Finite-size gap criteria for a 4-state chain with a matrix-product ground state

On an infinite chain with the states |0⟩, |1⟩, |2⟩, |3⟩, Ω has amplitudes ⋯A(s₁)A(s₂)⋯, where
A(0) = [[2,−1], [1,0]]
A(1) = [[1,1], [−1,2]]
A(2) = [[1,−1], [1,−2]]
A(3) = [[1,0], [1,1]]
In H = Σhᵢ, each h projects 2 adjacent sites on the kernel of their density matrix in Ω. Bound the bulk gap Δ.

All bounds are rounded outwards (lower ones down, upper ones up). The percentage width comes from the printed bounds, as does the percentage after “at least”, which is rounded down.

The entries of A(s₁)A(s₂) give the 2-site states that occur in Ω:
(1,1): 3|00⟩ + 3|01⟩ + |02⟩ + |03⟩ + 3|10⟩ + 2|12⟩ + 2|13⟩ + |20⟩ + 2|21⟩ + 2|30⟩ + |31⟩ + |32⟩ + |33⟩
(1,2): −2|00⟩ − |03⟩ − |10⟩ + 3|11⟩ − 3|12⟩ + |13⟩ − |20⟩ − |21⟩ + |22⟩ − |23⟩ − |30⟩ + |31⟩ − |32⟩
(2,1): 2|00⟩ + |01⟩ + |02⟩ + |03⟩ − 3|11⟩ + |12⟩ + |13⟩ + 3|21⟩ − |22⟩ − |23⟩ + 3|30⟩ + 2|32⟩ + 2|33⟩
(2,2): −|00⟩ + |01⟩ − |02⟩ + |10⟩ + 3|11⟩ − 3|12⟩ + 2|13⟩ − |20⟩ − 3|21⟩ + 3|22⟩ − 2|23⟩ − |30⟩ + 3|31⟩ − 3|32⟩ + |33⟩
They span 4 of 16 dimensions. Products of length 1 span all 2×2 matrices and 2 sites have exactly 4 zero-energy states. So on any longer stretch those differ only by their end indices, and Ω is the infinite chain's only one. The range of h is the orthogonal complement, spanned by these vectors:
|01⟩ − |13⟩ − |20⟩
|02⟩ − |13⟩ + |31⟩
|00⟩ − |10⟩ + |31⟩ − |33⟩
|01⟩ − |02⟩ − |10⟩ + |20⟩
|21⟩ + |22⟩ − |31⟩ − |32⟩
|00⟩ − |01⟩ + |02⟩ − |03⟩ + |22⟩
|00⟩ + |03⟩ − |12⟩ − |22⟩ − |30⟩
|00⟩ − |03⟩ − |20⟩ − |22⟩ − |32⟩
|02⟩ + |12⟩ − |20⟩ − |23⟩ − |30⟩
|02⟩ + |20⟩ − |21⟩ − |22⟩ − |23⟩
|02⟩ − |20⟩ − |21⟩ + |23⟩ + |30⟩
|02⟩ − |03⟩ − |11⟩ + |13⟩ − |32⟩ − |33⟩

H² is H plus anticommutators, and only those of overlapping terms can be negative. Projectors obey {h₁,h₂} ≥ −c(h₁ + h₂), where c² is the largest eigenvalue x < 1 of h₁h₂. Its distinct blocks with such an x above 0:
On the 64 states connected to |000⟩ h₁ and h₂ have ranks 48 and 48; x = 0.299
So c ≤ 0.547: H² ≥ (1 − 2c)H has coefficient −0.094 and fails.

Finite-size criteria. Let εₘ be the least nonzero level of m consecutive terms. Here ε₄ ≥ 0.2352, so for weights wⱼ the translates of (Σwⱼhⱼ)² sum to at least ε₄(Σwⱼ)²H/4, by Cauchy–Schwarz. That sum counts the products of terms n apart with weight qₙ = Σwⱼwⱼ₊ₙ. Compared with q₁H², it lacks only products of commuting terms, which are ≥ 0, and h² = h bounds its excess.
Knabe's flat weights: w = (1, 1, 1, 1), q = (4, 3, 2, 1), so 3H² + H ≥ (4²/4)·0.2352H, which is empty unless ε₄ > 1/4.
Gosset and Mozgunov's j(m + 1 − j): w = (2, 3, 3, 2), q = (26, 21, 12, 4), so 21H² + 5H ≥ (10²/4)·0.2352H, and Δ ≥ 0.0419.

The transfer map E(X) = ΣA(s)XA(s)ᵀ is [[7,−2,−2,3], [3,1,−3,4], [3,−3,1,4], [4,−3,−3,9]] on X₁₁,X₁₂,X₂₁,X₂₂. From (x − 4)(x − 8)(x² − 6x + 7) = 0 its top eigenvalue is λ = 8, with left eigenvector L = [[2,−1], [−1,2]] and right R = [[14,13], [13,22]]. The next in modulus is 4.41, so the correlation length is 1.68.

One site has density matrix [[50,42,−10,51], [42,138,−54,66], [−10,−54,82,−64], [51,66,−64,98]]/368. A single mode Σₓe^(ikx)(Oₓ − ⟨O⟩)Ω is orthogonal to Ω, so Δ is at most its energy f/S, where f and S are the Fourier sums over all x of ⟨O₀†HOₓ⟩ and of the connected Cₓ = ⟨O₀†Oₓ⟩. Cₓ and S come from unrounded values. The 9 best distinct bounds from the |s⟩⟨t|, with k the best multiple of π/2 or π/3 for each O:
O | ⟨O⟩ | C₀, C₁, C₂ | f | k | S | Δ ≤
|0⟩⟨0| | 25/184 | 0.117, 57/4232, 0.00871 | 0.1742 − 0.01180 cos k | 0 | 0.1846 | 0.880
|0⟩⟨1| | 21/184 | 0.362, 0.0410, 0.0207 | 0.524 − 0.0642 cos k | 0 | 0.528 | 0.871
|1⟩⟨0| | 21/184 | 0.123, 0.0410, 0.0207 | 0.1205 − 0.008193 cos k | 0 | 0.2892 | 0.389
|1⟩⟨2| | −27/184 | 0.201, 0.0172, 0.0126 | 0.2098 − 0.06202 cos k | 0 | 0.2954 | 0.501
|1⟩⟨3| | 33/184 | 0.234, 0.0626, 0.0281 | 0.21642 − 0.027516 cos k | 0 | 0.46867 | 0.404
|2⟩⟨1| | −27/184 | 0.353, 0.0172, 0.0126 | 0.4812 − 0.09242 cos k | 0 | 0.4475 | 0.869
|2⟩⟨3| | −4/23 | 999/4232, 0.0183, 0.0152 | 0.307 − 0.0810 cos k | 0 | 0.347 | 0.652
|3⟩⟨1| | 33/184 | 0.343, 0.0626, 0.0281 | 0.5019 + 0.005931 cos k | 0 | 0.5774 | 0.880
|3⟩⟨2| | −4/23 | 815/4232, 0.0183, 0.0152 | 0.266 − 0.0392 cos k | 0 | 0.303 | 0.749
Optimizing a plane wave of one tensor B that replaces the A's on 1, 2, 3, 4 sites (12, 48, 192, 768 parameters, 2 s) gives Δ ≤ 0.134, 0.133, 0.132, 0.132 at k = 0.

The lower bounds from each length follow, except Knabe's, which is never positive. A semidefinite program also finds a γ for which H² − γH splits into positive m-term pieces and positive distant products, so Δ ≥ γ.
m | largest matrix | εₘ ≥ | Gosset–Mozgunov | unknowns in the program | γ | seconds
2 | 64 | 0.4535 | none | 78 | 0.0489 | 0.04
3 | 256 | 0.3020 | 1/360 | 1830 | 0.105 | 4
4 | 1024 | 0.2352 | 0.0419 | – | not run | 1

So 0.105 ≤ Δ ≤ 0.132, a width of 20% of the upper bound. The level ε₄ exceeds Δ by at least 78%.

Multiplying A(1) by t and rebuilding h gives these brackets, from γ on 3 terms and B on 3 sites:
t | correlation length | Δ
1/3 | 0.947 | 0.0513 to 0.0694
1/2 | 1.23 | 0.0626 to 0.102
1 | 1.68 | 0.105 to 0.132
2 | 3.73 | 0 to 0.0181
3 | 7.49 | 0 to 0.00294
So t = 1 has a larger gap than t = 1/3, despite its longer correlation length.